Handy–Bessis bounds for the well 0.5 cosh 4x + 3 cosh 3x + cosh 2x + 20 cosh x

A particle on the whole line has H = p² + V, with V = 0.5 cosh 4x + 3 cosh 3x + cosh 2x + 20 cosh x and ħ = 2m = 1. Bound the lowest level, E₀.

Bounds, including derived ones, are rounded outwards (lower ones down, upper ones up). Widths and widening factors come from the printed numbers.

In z = eˣ the potential is 0.25z⁴ + 1.5z³ + 0.5z² + 10z + 10z⁻¹ + 0.5z⁻² + 1.5z⁻³ + 0.25z⁻⁴, and a prime is d/dx = z d/dz. The lowest state has no node, so μₜ = ∫zᵗψ dx are the moments of a positive measure. For a test function h, (H − E)h = R with
  R = −h″ + (0.25z⁴ + 1.5z³ + 0.5z² + 10z + 10z⁻¹ + 0.5z⁻² + 1.5z⁻³ + 0.25z⁻⁴ − E)h.
At E = E₀, ∫Rψ dx = 0. Taking h = zᵗ for any integer t gives
  0.25μₜ₊₄ + 1.5μₜ₊₃ + 0.5μₜ₊₂ + 10μₜ₊₁ − [t² + E]μₜ + 10μₜ₋₁ + 0.5μₜ₋₂ + 1.5μₜ₋₃ + 0.25μₜ₋₄ = 0
With μ₀ = 1 and μ₋ₜ = μₜ, in terms of E, μ₁, μ₂ and μ₃,
  μ₄ = 2E − 40μ₁ − 2μ₂ − 6μ₃
  μ₅ = −40 − 12E + 242μ₁ + 4Eμ₁ − 34μ₂ + 33μ₃
  μ₆ = 238 + 68E − 1418μ₁ − 24Eμ₁ + 223μ₂ + 4Eμ₂ − 226μ₃
  μ₇ = −1354 − 464E + 9621μ₁ + 136Eμ₁ − 1230μ₂ − 24Eμ₂ + 1566μ₃ + 4Eμ₃
  μ₈ = 9247 + 3256E + 8E² − 67136μ₁ − 1088Eμ₁ + 8164μ₂ + 128Eμ₂ − 10688μ₃ − 48Eμ₃

Their Hankel matrix must be positive, also when weighted by z. Where that fails, some h has R > 0, which the integral above forbids at E₀. At E = 27,
  h = z² − 6z + 11.4 − 6z⁻¹ + z⁻²
  h″ = 4z² − 6z − 6z⁻¹ + 4z⁻²
  R = 0.25z⁶ − 5.65z⁴ + 22.6z³ − 94.05z² + 290.5z − 426.8 + 290.5z⁻¹ − 94.05z⁻² + 22.6z⁻³ − 5.65z⁻⁴ + 0.25z⁻⁶
R is positive for z > 0, with minimum 0.50 at z ≈ 1.00. As h > 0 too, the local energy E + R/h exceeds E, and E₀ > 27 (Barta).
At E = 30.3,
  h = z⁶ − 20z⁵ + 173z⁴ − 847z³ + 2577.4z² − 5034.03z + 6314.232 − 5034.03z⁻¹ + 2577.4z⁻² − 847z⁻³ + 173z⁻⁴ − 20z⁻⁵ + z⁻⁶
  h″ = 36z⁶ − 500z⁵ + 2768z⁴ − 7623z³ + 10309.6z² − 5034.03z − 5034.03z⁻¹ + 10309.6z⁻² − 7623z⁻³ + 2768z⁻⁴ − 500z⁻⁵ + 36z⁻⁶
  R = 0.25z¹⁰ − 3.5z⁹ + 13.75z⁸ + 47.75z⁷ − 805.95z⁶ + 5030.0925z⁵ − 21363.187z⁴ + 66478.4255z³ − 150907.949z² + 247449.794z − 291878.9296 + 247449.794z⁻¹ − 150907.949z⁻² + 66478.4255z⁻³ − 21363.187z⁻⁴ + 5030.0925z⁻⁵ − 805.95z⁻⁶ + 47.75z⁻⁷ + 13.75z⁻⁸ − 3.5z⁻⁹ + 0.25z⁻¹⁰
R is positive for z > 0, with minimum 0.013 at z ≈ 0.605 and 1.65. Also h > 0, so E₀ > 30.3.
At E = 33,
  h = z³ − 9z² + 30.3z − 45.7 + 30.3z⁻¹ − 9z⁻² + z⁻³
  h″ = 9z³ − 36z² + 30.3z + 30.3z⁻¹ − 36z⁻² + 9z⁻³
  R = 0.25z⁷ − 0.75z⁶ − 5.425z⁵ + 39.525z⁴ − 177.825z³ + 666.35z² − 1574.8z + 2108.1 − 1574.8z⁻¹ + 666.35z⁻² − 177.825z⁻³ + 39.525z⁻⁴ − 5.425z⁻⁵ − 0.75z⁻⁶ + 0.25z⁻⁷
R is positive for z > 0, with minimum 0.25 at z ≈ 0.644 and 1.55. Here h changes sign at z ≈ 0.475 and 2.11. Kept only where h < 0, so that hR < 0, the test function is a trial state of energy below E, so E₀ < 33.
At E = 30.56,
  h = z⁵ − 16z⁴ + 108z³ − 397.8z² + 865z − 1125.38 + 865z⁻¹ − 397.8z⁻² + 108z⁻³ − 16z⁻⁴ + z⁻⁵
  h″ = 25z⁵ − 256z⁴ + 972z³ − 1591.2z² + 865z + 865z⁻¹ − 1591.2z⁻² + 972z⁻³ − 256z⁻⁴ + 25z⁻⁵
  R = 0.25z⁹ − 2.5z⁸ + 3.5z⁷ + 64.55z⁶ − 542.01z⁵ + 2652.215z⁴ − 9449.3z³ + 24106.828z² − 42638.15z + 51609.8128 − 42638.15z⁻¹ + 24106.828z⁻² − 9449.3z⁻³ + 2652.215z⁻⁴ − 542.01z⁻⁵ + 64.55z⁻⁶ + 3.5z⁻⁷ − 2.5z⁻⁸ + 0.25z⁻⁹
R is positive for z > 0, with minimum 0.069 at z ≈ 0.749 and 1.33. Here h changes sign at z ≈ 0.385 and 2.60, so E₀ < 30.56.
The table has the best bounds found as more moments are used, each with an exactly checked h. Diagonalization guides the search for E. The interval's width is relative to the first excitation energy, E₁ − E₀ ≈ 12.5.

moments | matrix size | E₀ | width | seconds
z⁻⁴ to z⁴ | 5 | ≥ 24.4 | — | 0.03
z⁻⁵ to z⁵ | 6 | ≥ 24.4 | — | 0.03
z⁻⁶ to z⁶ | 7 | ≥ 28.2 | — | 0.04
z⁻⁷ to z⁷ | 8 | [28.2, 32.0] | 0.30 | 0.05
z⁻⁸ to z⁸ | 9 | [29.96, 32.0] | 0.16 | 0.06
z⁻¹⁰ to z¹⁰ | 11 | [30.311, 30.50] | 0.015 | 0.09
z⁻¹² to z¹² | 13 | [30.3491, 30.365] | 0.0013 | 0.1
z⁻¹⁴ to z¹⁴ | 15 | [30.35210, 30.3532] | 8.8×10⁻⁵ | 0.2
z⁻¹⁶ to z¹⁶ | 17 | [30.352313, 30.35240] | 7.0×10⁻⁶ | 0.2

With moments from z⁻¹⁰ to z¹⁰: leaving out the matrix weighted by z widens the interval to [27.0, 33.3], by a factor of 33.

Let E* be the lowest level for V = 0.5 cosh 4x + 3 cosh 3x + 0.5 cosh 2x + 20 cosh x. With test functions h,
  R = −h″ + (0.25z⁴ + 1.5z³ + 0.25z² + 10z + 10z⁻¹ + 0.25z⁻² + 1.5z⁻³ + 0.25z⁻⁴ − E)h
  0.25μₜ₊₄ + 1.5μₜ₊₃ + 0.25μₜ₊₂ + 10μₜ₊₁ − [t² + E]μₜ + 10μₜ₋₁ + 0.25μₜ₋₂ + 1.5μₜ₋₃ + 0.25μₜ₋₄ = 0
  μ₄ = 2E − 40μ₁ − μ₂ − 6μ₃
  μ₅ = −40 − 12E + 243μ₁ + 4Eμ₁ − 40μ₂ + 34μ₃
  μ₆ = 239 + 70E − 1464μ₁ − 24Eμ₁ + 256μ₂ + 4Eμ₂ − 238μ₃
At E = 29.2,
  h = z⁴ − 12z³ + 59z² − 149.8z + 205.82 − 149.8z⁻¹ + 59z⁻² − 12z⁻³ + z⁻⁴
  h″ = 16z⁴ − 108z³ + 236z² − 149.8z − 149.8z⁻¹ + 236z⁻² − 108z⁻³ + 16z⁻⁴
  R = 0.25z⁸ − 1.5z⁷ − 3z⁶ + 58.05z⁵ − 323.695z⁴ + 1292.23z³ − 3735.045z² + 7218.71z − 9011.944 + 7218.71z⁻¹ − 3735.045z⁻² + 1292.23z⁻³ − 323.695z⁻⁴ + 58.05z⁻⁵ − 3z⁻⁶ − 1.5z⁻⁷ + 0.25z⁻⁸
R is positive for z > 0, with minimum 0.056 at z ≈ 1.00. Also h > 0, so E* > 29.2.
At E = 29.96,
  h = z⁵ − 16z⁴ + 108z³ − 398z² + 866.2z − 1127.6 + 866.2z⁻¹ − 398z⁻² + 108z⁻³ − 16z⁻⁴ + z⁻⁵
  h″ = 25z⁵ − 256z⁴ + 972z³ − 1592z² + 866.2z + 866.2z⁻¹ − 1592z⁻² + 972z⁻³ − 256z⁻⁴ + 25z⁻⁵
  R = 0.25z⁹ − 2.5z⁸ + 3.25z⁷ + 68.5z⁶ − 568.41z⁵ + 2743.26z⁴ − 9605.73z³ + 24173.48z² − 42423.752z + 51223.896 − 42423.752z⁻¹ + 24173.48z⁻² − 9605.73z⁻³ + 2743.26z⁻⁴ − 568.41z⁻⁵ + 68.5z⁻⁶ + 3.25z⁻⁷ − 2.5z⁻⁸ + 0.25z⁻⁹
R is positive for z > 0, with minimum 0.035 at z ≈ 0.740 and 1.35. Here h changes sign at z ≈ 0.382 and 2.62, so E* < 29.96.
Moments from z⁻¹⁶ to z¹⁶ put E* in [29.765167, 29.76524], and E* − E₀ in [−0.587233, −0.587073].